Boundary terms in a cluster bound for the spinless model with two repulsions on the honeycomb lattice with second-neighbour bonds at n = 1/2

Spinless fermions move on an infinite two-dimensional lattice with sites A and B in each cell. Each cell's bonds, with the far end's cell offset in brackets, are of three types:
  α (first neighbours): A–B, B–A(1,0), B–A(0,1), with t = 1, V = 3
  β (second neighbours): A–A(1,0), B–B(1,0), A–A(0,1), B–B(0,1), A–A(1,−1), B–B(1,−1), with t = 0.5, V = 1.5
  γ (farther pairs): B–A(1,1), A–B(1,−1), B–A(1,−1), with t = 0, V = 0.75
Each site has twelve bonds.

  H = Σ_bonds [−t T_ij + V q_i q_j],

with T_ij = c†_i c_j + h.c. and q_i = n_i − ½. There are n = 1/2 fermions per site, or 1 per cell, and e is the ground-state energy per site.

Take the cluster A01 B01 A02 B02 B10 A11 B11 A12, with sites numbered 1 to 8 in that order. Sites are named by position, so B10 is site B of cell (1,0). Which equalities between the means of equivalent operators raise its lower bound on e most, starting from equal weights?

Bounds are rounded outwards (lower ones down, upper ones up). Gaps and percentages come from the printed numbers.

Averaging a ground state over the lattice's symmetries keeps its energy and gives equivalent terms equal means. All sites are equivalent. So if a cluster operator h has the same total coefficient, for each type of term, as one cell of H − μ Σ q_i, then 2e = ⟨h⟩, which is at least the lowest level λ of h over all sectors of particle number. Each bound has its own best μ, and a cluster's means refer to a mixture of the lowest states of h with the right density. The cluster has the bonds α 12 23 26 34 48 56 67 78, β 13 16 24 25 27 36 38 47 57 68, γ 15 28 37 46. Equal weights give
  h = −0.375(T_12 + T_23 + T_26 + T_34 + T_48 + T_56 + T_67 + T_78) − 0.3(T_13 + T_16 + T_24 + T_25 + T_27 + T_36 + T_38 + T_47 + T_57 + T_68) + 1.125(q_1 q_2 + q_2 q_3 + q_2 q_6 + q_3 q_4 + q_4 q_8 + q_5 q_6 + q_6 q_7 + q_7 q_8) + 0.9(q_1 q_3 + q_1 q_6 + q_2 q_4 + q_2 q_5 + q_2 q_7 + q_3 q_6 + q_3 q_8 + q_4 q_7 + q_5 q_7 + q_6 q_8) + 0.5625(q_1 q_5 + q_2 q_8 + q_3 q_7 + q_4 q_6) − μ[0.25(q_1 + q_2 + q_3 + q_4 + q_5 + q_6 + q_7 + q_8)],
and e ≥ −1.5590 at μ ≈ 0.00. The largest sector has 70 states. Some of the means that should agree are (uncertified)
  T_12 0.313, T_23 0.447, T_26 0.123, T_34 0.576, T_48 0.336;
  q_1 q_2 −0.046, q_2 q_3 −0.042, q_2 q_6 0.017, q_3 q_4 −0.118, q_4 q_8 −0.029;
  T_13 0.475, T_16 0.546, T_24 0.379, T_27 0.026, T_38 0.130;
  q_1 q_3 −0.094, q_1 q_6 −0.108, q_2 q_4 −0.052, q_2 q_7 0.032, q_3 q_8 −0.042;
  q_1 q_5 −0.029, q_2 q_8 −0.051, q_3 q_7 0.030;
  q_1 0.095, q_2 −0.060, q_3 −0.157, q_4 0.122.

Upper bounds come from trial states. Uncorrelated sites, filled at random, have energy 0. A Hartree–Fock state with about equal densities on all sites gives e ≤ −1.1071. Separate strips holding 2/3 of the bonds, in matrix-product states of bond dimension 50, give e ≤ −1.0477. A gap is the distance from a lower bound to −1.1071, relative to the energy 1.1071 gained over the uncorrelated sites.

If operators F and G are equivalent in the lattice, a multiple of F − G may be added to h, and the best one forces ⟨F⟩ = ⟨G⟩. Below, operators are averaged over the permutations generated by (1 5)(2 6)(3 7)(4 8). For the five types of operator whose means disagree most, among simple ones on up to three orbitals, imposing just the most violated relation gives
  T_16 − T_27, with mean 0.520: e ≥ −1.5410;
  T_34 − T_26, with mean 0.453: e ≥ −1.5218;
  T_37 − T_28, with mean 0.296: e ≥ −1.5519;
  q_4 − q_3, with mean 0.279: e ≥ −1.5445;
  q_4 T_78 − q_3 T_12, with mean 0.216: e ≥ −1.5430.
Each step below makes such trials and keeps the best, reoptimizing all coefficients. An arrow is a translation, and ~ another symmetry.
step | F | G | their sites | ⟨F⟩, ⟨G⟩ before | both after | lower bound | its rise as a share of the starting gap
1 | T_34 | T_26 | A02 B02 ~ B01 A11 | 0.576, 0.123 | 0.146 | −1.5218 | 8.2%
2 | T_12 | T_34 | A01 B01 → A02 B02 | 0.583, 0.146 | 0.461 | −1.5188 | 0.7%
3 | q_1 T_56 | q_2 T_78 | A01 B10 A11 ~ B01 B11 A12 | 0.156, −0.050 | 0.051 | −1.4985 | 4.5%
4 | T_13 | T_27 | A01 A02 ~ B01 B11 | 0.446, 0.194 | 0.256 | −1.4922 | 1.4%
5 | T_48 | T_23 | B02 A12 ~ B01 A02 | 0.567, 0.226 | 0.260 | −1.4753 | 3.7%
6 | q_2 q_3 | q_3 q_4 | B01 A02 ~ A02 B02 | 0.002, −0.120 | −0.052 | −1.4553 | 4.4%
7 | q_2 q_8 | q_1 q_5 | B01 A12 ~ A01 B10 | 0.002, −0.101 | −0.021 | −1.4395 | 3.5%
8 | q_2 q_7 | q_1 q_6 | B01 B11 ~ A01 A11 | −0.009, −0.084 | −0.046 | −1.4285 | 2.4%
9 | q_4 | q_2 | B02 → B01 | 0.052, −0.074 | −0.020 | −1.4173 | 2.5%

At step 6 the largest mismatch, 0.157 between T_26 and T_23, would have gained 0.0091, against 0.0200 for the one kept. Step 3 brings in operators that h did not contain. Rounded to three decimals, the final certificate, at μ = 0.436, adds to h
  0.385(T_34 − T_26) + 0.314(T_12 − T_34) + 0.163(q_1 T_56 − q_2 T_78) + 0.311(T_13 − T_27) + 0.212(T_48 − T_23) + 0.741(q_2 q_3 − q_3 q_4) + 0.716(q_2 q_8 − q_1 q_5) + 0.704(q_2 q_7 − q_1 q_6) + 0.344(q_4 − q_2).
With 0, 1, 2, … fermions the lowest levels are about 5.50, 0.18, −2.00, −2.834, −2.835, −2.835, −2.12, 0.41, 4.63. The proved minimum gives e ≥ −2.8349/2 ≥ −1.4175. A separate certificate, not shown, has less rounded coefficients, and its own minimum over all particle numbers gives −1.4173.

Optimizing the weights of H's terms imposes 21 relations and gives −1.3799. Whole families add to that:
family | more relations | lower bound | share of that gap closed
+ q_k T_ij | 57 | −1.3298 | 18%
+ q_k q_i q_j | 17 | −1.3675 | 4.5%
+ T_ij | 3 | −1.3790 | 0.3%
+ q_i q_j | 1 | −1.3794 | 0.2%
+ the families on up to two orbitals together | 4 | −1.3775 | 0.9%
+ the families on up to three orbitals together | 78 | −1.3260 | 20%
The single families' largest mismatches at the optimized weights are q_1 T_48 0.007 against q_1 T_78 −0.056; q_1 q_7 q_8 0.004 against q_1 q_4 q_8 −0.011; T_14 −0.239 against T_17 −0.286; q_1 q_7 0.004 against q_1 q_4 −0.011.
The last row took 1 s from a warm start, and the nine chosen relations reach 61% of its gain over their starting point.

The gap 0.2189 of the best bound splits among the terms of H by the difference of their uncertified means:
term | coefficient per site | mean in the bound | in the best trial state | part of the gap
T_ij on α bonds | −1.5 | 0.31829 | 0.52471 | −0.3096
q_i q_j on α bonds | 4.5 | −0.04110 | −0.06883 | −0.1248
T_ij on β bonds | −1.5 | 0.31159 | 0.00000 | 0.4674
q_i q_j on β bonds | 4.5 | −0.03828 | 0.00000 | 0.1723
q_i q_j on γ bonds | 1.125 | −0.02129 | −0.00917 | 0.0136

Result: −1.3260 ≤ e ≤ −1.1071, a gap of 20%. The lower bound comes from adding the families on up to three orbitals together, by a separate certificate that is not shown.